Is there a gap in a dipole-conserving chain of thin-torus type?

Each site of an infinite chain has the states |0⟩, |1⟩, |2⟩, and H = Σhᵢ, where hᵢ acts on 3 consecutive sites as P₁ + P₂, with orthogonal projectors on
P₁: 2|020⟩ − |101⟩
P₂: the span of |011⟩, |012⟩, |021⟩, |022⟩, |110⟩, |111⟩, |112⟩, |120⟩, |121⟩, |122⟩, |210⟩, |211⟩, |212⟩, |220⟩, |221⟩, |222⟩
Bound Δ, the infimum of the positive spectrum over all finite defects and domain walls between zero-energy states.

All bounds are rounded outwards (lower ones down, upper ones up). The percentage width comes from the printed bounds.

The moves conserve the count N(1) + 2N(2). Up to period 3, the repeating patterns on which no term acts are 0 and 001.

Upper bounds. H maps a finite defect in such patterns only to other shapes and positions of it, and any positive level among these is at least Δ. A search of thousands of defects for low levels gave these examples:
- …000 2 000… and …000 101 000… form a closed class, which stays in place. On it 5H = [[4,−2], [−2,1]]. Here there is 1 zero mode, and the next level is 1.
- …000 102 000… and …000 1101 000… form a closed class, which stays in place. On it 5H = [[4,−2], [−2,11]]. Here the lowest level is (15 − √65)/10 ≤ 0.6938.
- …000 2002 000…, …000 10102 000…, …000 20101 000… and …000 101101 000… form a closed class, which stays in place. On it 5H = [[8,−2,−2,0], [−2,5,0,−2], [−2,0,5,−2], [0,−2,−2,12]]. Here the lowest level is at most 0.5299, a root of 25x³ − 125x² + 180x − 64.

On 4 sites, h₁+h₂ splits the strings on which it acts into connected classes:
0011 (and 19 more with this spectrum): 1
0020 0101 (and 1 more with this spectrum): [[4,−2], [−2,1]]/5, eigenvalues 0, 1
0110 (and 35 more with this spectrum): 2
0201 1011 (and 3 more with this spectrum): [[4,−2], [−2,6]]/5, characteristic polynomial 5x² − 10x + 4, eigenvalues (5 − √5)/5, (5 + √5)/5

On 5 sites, h₁+h₂+h₃ has these classes:
00011 (and 27 more with this spectrum): 1
00020 00101 (and 4 more with this spectrum): [[4,−2], [−2,1]]/5, eigenvalues 0, 1
00110 (and 71 more with this spectrum): 2
00201 01011 (and 3 more with this spectrum): [[4,−2], [−2,6]]/5, characteristic polynomial 5x² − 10x + 4, eigenvalues (5 − √5)/5, (5 + √5)/5
01020 01101 (and 5 more with this spectrum): [[4,−2], [−2,11]]/5, characteristic polynomial 5x² − 15x + 8, eigenvalues (15 − √65)/10, (15 + √65)/10
01110 (and 71 more with this spectrum): 3
02001 10020 10101: [[4,0,−2], [0,4,−2], [−2,−2,2]]/5, eigenvalues 0, 4/5, 6/5
02011 10111 (and 7 more with this spectrum): [[9,−2], [−2,11]]/5, characteristic polynomial 5x² − 20x + 19, eigenvalues (10 − √5)/5, (10 + √5)/5
02020 02101 10120: [[8,−2,−2], [−2,11,0], [−2,0,11]]/5, characteristic polynomial (5x − 11)(5x² − 19x + 16), eigenvalues (19 − √41)/10, 11/5, (19 + √41)/10

A short certificate, checked exactly, is M = 0.5{h₁,h₂} + 0.5{h₂,h₃} + {h₁,h₃} + ΣᵢΣ_P aᵢ(P) Pᵢ ≥ 0, where h = ΣP:
projector | a₁, a₂, a₃ | 1 − Σa
P₁ | 0.32, 0.15, 0.32 | 0.21
P₂ | 0.35, 0.1, 0.34 | 0.21
The anticommutators have total weight 1 at each distance up to 2, as in H², and farther terms commute and have products ≥ 0. So the translates of M add up to at most H² − 0.21H, and Δ ≥ 0.21. On the tightest classes of connected states on which a term acts, M is
00011 (and 13 more with this spectrum): 17/50
00020 00101 (and 3 more with this spectrum): [[32,−16], [−16,8]]/125, eigenvalues 0, 8/25
00200 01010: [[12,−6], [−6,3]]/100, eigenvalues 0, 3/20
00201 01011 (and 1 more with this spectrum): [[12,−26], [−26,57]]/100, characteristic polynomial 2500x² − 1725x + 2, eigenvalues 0.00116, 0.689
01020 01101: [[128,−364], [−364,1057]]/500, characteristic polynomial 2500x² − 5925x + 28, eigenvalues 0.00474, 2.37
02001 10020 10101: [[32,20,−26], [20,32,−26], [−26,−26,26]]/125, eigenvalues 0, 12/125, 78/125
02010 10110: [[32,−91], [−91,263]]/125, characteristic polynomial 3125x² − 7375x + 27, eigenvalues 0.00367, 2.36
02011 10111 (and 3 more with this spectrum): [[549,−282], [−282,526]]/250, characteristic polynomial 250x² − 1075x + 837, eigenvalues 1.02, 3.28
02020 02101 10120: [[896,−524,−524], [−524,1057,80], [−524,80,1052]]/500, eigenvalues 0.529, 1.95, 3.53
10200 11010 (and 1 more with this spectrum): [[6,−13], [−13,29]]/50, characteristic polynomial 500x² − 350x + 1, eigenvalues 0.00287, 0.697
10201 11011 (and 3 more with this spectrum): [[6,−23], [−23,156]]/50, characteristic polynomial 2500x² − 8100x + 407, eigenvalues (81 − √6154)/50, (81 + √6154)/50
11000 (and 13 more with this spectrum): 7/20

Lower bounds. Let εₘ be the least nonzero level of m consecutive terms with open ends. Terms more than 2 apart commute, so their products are ≥ 0, and ‖h‖ ≤ 1. Squaring the block and adding its translates, as Knabe did, then gives Δ ≥ (mεₘ − 2²)/(m − 2), which no length below makes positive. More flexibly, a semidefinite program makes Σᵢⱼhᵢhⱼ/(m − |i − j|) − γΣhᵢ/m + Y⊗1 − 1⊗Y ≥ 0 on the block, where Y acts on the excited states of m − 1 terms, within each class of strings that they connect. Over all translates Y cancels and only distant products are missing, so H² ≥ γH and Δ ≥ γ.
m | largest matrix | εₘ ≥ | in the class of | unknowns in Y | γ | seconds
3 | 3 | 0.5527 | 00201 | 70 | 0.322 | 0.6
4 | 4 | 0.5298 | 020020 | 240 | 0.469 | 2
5 | 5 | 0.5298 | 0020020 | 797 | 0.509 | 7

What mattered at m = 5. Each version of that inequality is limited by a worst block state (uncertified), whose products at distance 0, 1, … add up to about the best γ, in units of its energy. With Y = 0 it has 18, 25, 14, 25, 18% of its energy on successive terms (averaged over degenerate states), whereas Y forces equal shares.
version | % of its energy in the leading parts of h | products by distance | γ
Y = 0 | P₁: 72, P₂: 28 | 1.000, −0.123, −0.627, 0.023, ≈0 | 0.272
no products beyond distance 2 | P₁: 75, P₂: 25 | 1.000, −0.128, −0.465 | 0.407
full | P₁: 75, P₂: 25 | 1.000, −0.123, −0.375, 0.008, ≈0 | 0.509

So 0.509 ≤ Δ ≤ 0.5299, a width of 3.9% of the upper bound.